The vertical singlet–triplet gap of chloroprene, by partitioning

Chloroprene, C₄H₅Cl, is the planar all-trans zigzag CH₂–C(Cl)–CH–CH₂, numbered 1 to 4 in that order, with Cl5 on C2. Its chain bonds lie in the yz plane at ±30° to +y, with the even atoms towards +z, and all its angles are 120°. It has C1–C2 = 1.35, C2–C3 = 1.47, C3–C4 = 1.35, C2–Cl5 = 1.75 and C–H = 1.09 Å. Ĥ is the Coulomb Hamiltonian of 6 π electrons (40 more are frozen) in 5 orbitals: π₁² π₂² π₃² of Hartree–Fock (RHF) in cc-pVDZ, and the 2 virtual π combinations closest to the STO-3G space. Its rounded integrals define a finite-basis problem, not the continuum one. Energies are in mEh, with totals counted from E(RHF) = −613.849 Eh. The Fock levels are π₁ −523 (53% on Cl5), π₂ −417 (40% on Cl5), π₃ −328 (35% on C1), π₄ 201 (34% on C1) and π₅ 358 (34% on C3). Percentages are uncertified weights of orbitals on atoms and, below, of vectors in excitations i → a of the RHF determinant (only the largest are listed). The active orbitals are then relaxed to minimize the mean energy of the two states below (CASSCF), and keep their names.

Bound G = E(triplet) − E(singlet) between the lowest states of each spin in these orbitals (labels in Cs), from growing sets of perturbatively selected configurations. Bounds are rounded outwards. Widths are taken from the printed bounds; other table entries, intermediate steps and diagnostics use unrounded values.

As an exception, the bounds on G come from the printed bounds on the two energies. The Ritz bound U is rounded up.

Each set starts from the heaviest configuration in its spin's lowest state, as found by an untimed diagonalization. The kept configurations give a Ritz bound U, with residual r. Replacing Ĥ's block among the others by anything smaller gives a lower bound, as a small Schur complement. Two choices are a flat floor q, and a scaled diagonal U + κ(D − U), with D each configuration's mean energy. The best q and κ are found from that whole block, and proved by Cholesky factorizations. For small r, the scaled bound is usually about U − e₂/κ, where e₂ = Σr²/(D − U) is the second-order correction.

The singlet (50 ¹A′ states) starts from RHF's occupations. Its largest second-order terms are 14.1 (π₃² → π₄²), 9.58 (π₂ π₃ → π₄ π₅) and 5.27 (π₁ π₃ → π₄ π₅). With a residual norm of 181.90 and q = 195, the flat bound is 98.73 − √(96.27² + 181.90²) ≈ −107.1.
kept | ms | U | ‖r‖ | q | flat bound | e₂ | κ | scaled bound | state that limits κ
1 | 5 | 2.5 | 182 | 195 | −107.1 | 45.2 | 0.33 | −93.6 | 26% π₃² → π₄²
2 | 4 | −11.1 | 173 | 272 | −96.0 | 34.7 | 0.44 | −80.4 | 15% π₂ π₃ → π₄ π₅
6 | 3 | −33.6 | 133 | 272 | −95.7 | 17.6 | 0.58 | −67.0 | 19% π₁ π₂ → π₄²
9 | 3 | −41.6 | 110 | 273 | −82.6 | 10.7 | 0.61 | −60.3 | 19% π₁ π₂ → π₄²
15 | 3 | −49.7 | 63.9 | 275 | −63.9 | 3.33 | 0.68 | −54.9 | 26% π₂ π₃ → π₄²
22 | 3 | −53.0 | 32.8 | 332 | −56.4 | 0.739 | 0.72 | −54.2 | 19% π₁ π₂² → π₄ π₅²
With 15 kept, the scaled bound is 1.0 under the uncertified −53.897, and the flat one 10. Plain U − e₂ is no bound: with 1 kept it gives −42.7, above that −53.897.

The triplet (45 ³A′ states) starts from π₃ → π₄. Left outside is a state that is 45% π₂ → π₄, too low for a useful κ. With a residual norm of 161.14 and q = 134, the flat bound is 135.85 − √(1.85² + 161.14²) ≈ −25.4.
kept | ms | U | ‖r‖ | q | flat bound | e₂ | κ | scaled bound | state that limits κ
1 | 2 | 137.7 | 161 | 134 | −25.4 | – | – | – | 45% π₂ → π₄
2 | 4 | 115.3 | 150 | 137 | −26.7 | 39.4 | 0.09 | −9.8 | 43% π₂ → π₄
4 | 3 | 100.2 | 131 | 235 | 19.1 | 23.1 | 0.41 | 52.1 | 25% π₂ π₃ → π₄²
8 | 3 | 87.6 | 119 | 271 | 24.4 | 14.8 | 0.54 | 59.9 | 51% π₃ → π₅
14 | 3 | 74.2 | 67.8 | 272 | 45.6 | 4.30 | 0.56 | 65.4 | 50% π₃ → π₅
20 | 3 | 71.1 | 41.9 | 280 | 60.1 | 1.88 | 0.65 | 67.8 | 50% π₃ → π₅
With 14 kept, the scaled bound is 3.1 under the uncertified 68.520, and the flat one 23. Plain U − e₂ is no bound: with 2 kept it gives 75.9, above that 68.520. Ignoring the signs outside the kept 14, as Gershgorin's discs do, would cut κ from 0.56 to 0.21.

Row by row, with the better lower bound, G lies in [−27.9, 231.3], [1.3, 195.7], [85.7, 167.2], [101.5, 147.9], [115.1, 129.1] and [120.8, 125.3]. The last is [3.28, 3.41] eV, with a width of 3.7% of the uncertified |G| = 122.4 mEh. In this space the singlet is lower, as row 2 is the first to show.

Varying C2–C3, with new orbitals and about 45% kept:
C2–C3 | singlet | energy | triplet | energy | G
1.30 Å | ¹A′, 89% RHF's occupations | [−26.45, −25.79] | ³A′, 88% π₃ → π₄ | [72.7, 74.4] | [98.49, 100.85]
1.47 Å | ¹A′, 90% RHF's occupations | [−54.2, −53.0] | ³A′, 83% π₃ → π₄ | [67.8, 71.1] | [120.8, 125.3]
1.60 Å | ¹A′, 91% RHF's occupations | [−46.3, −45.1] | ³A′, 78% π₃ → π₄ | [88.4, 91.5] | [133.5, 137.8]
1.80 Å | ¹A′, 91% RHF's occupations | [−13.7, −12.5] | ³A′, 70% π₃ → π₄ | [132.7, 135.5] | [145.2, 149.2]

So G rises at each step from 1.30 Å to 1.80 Å.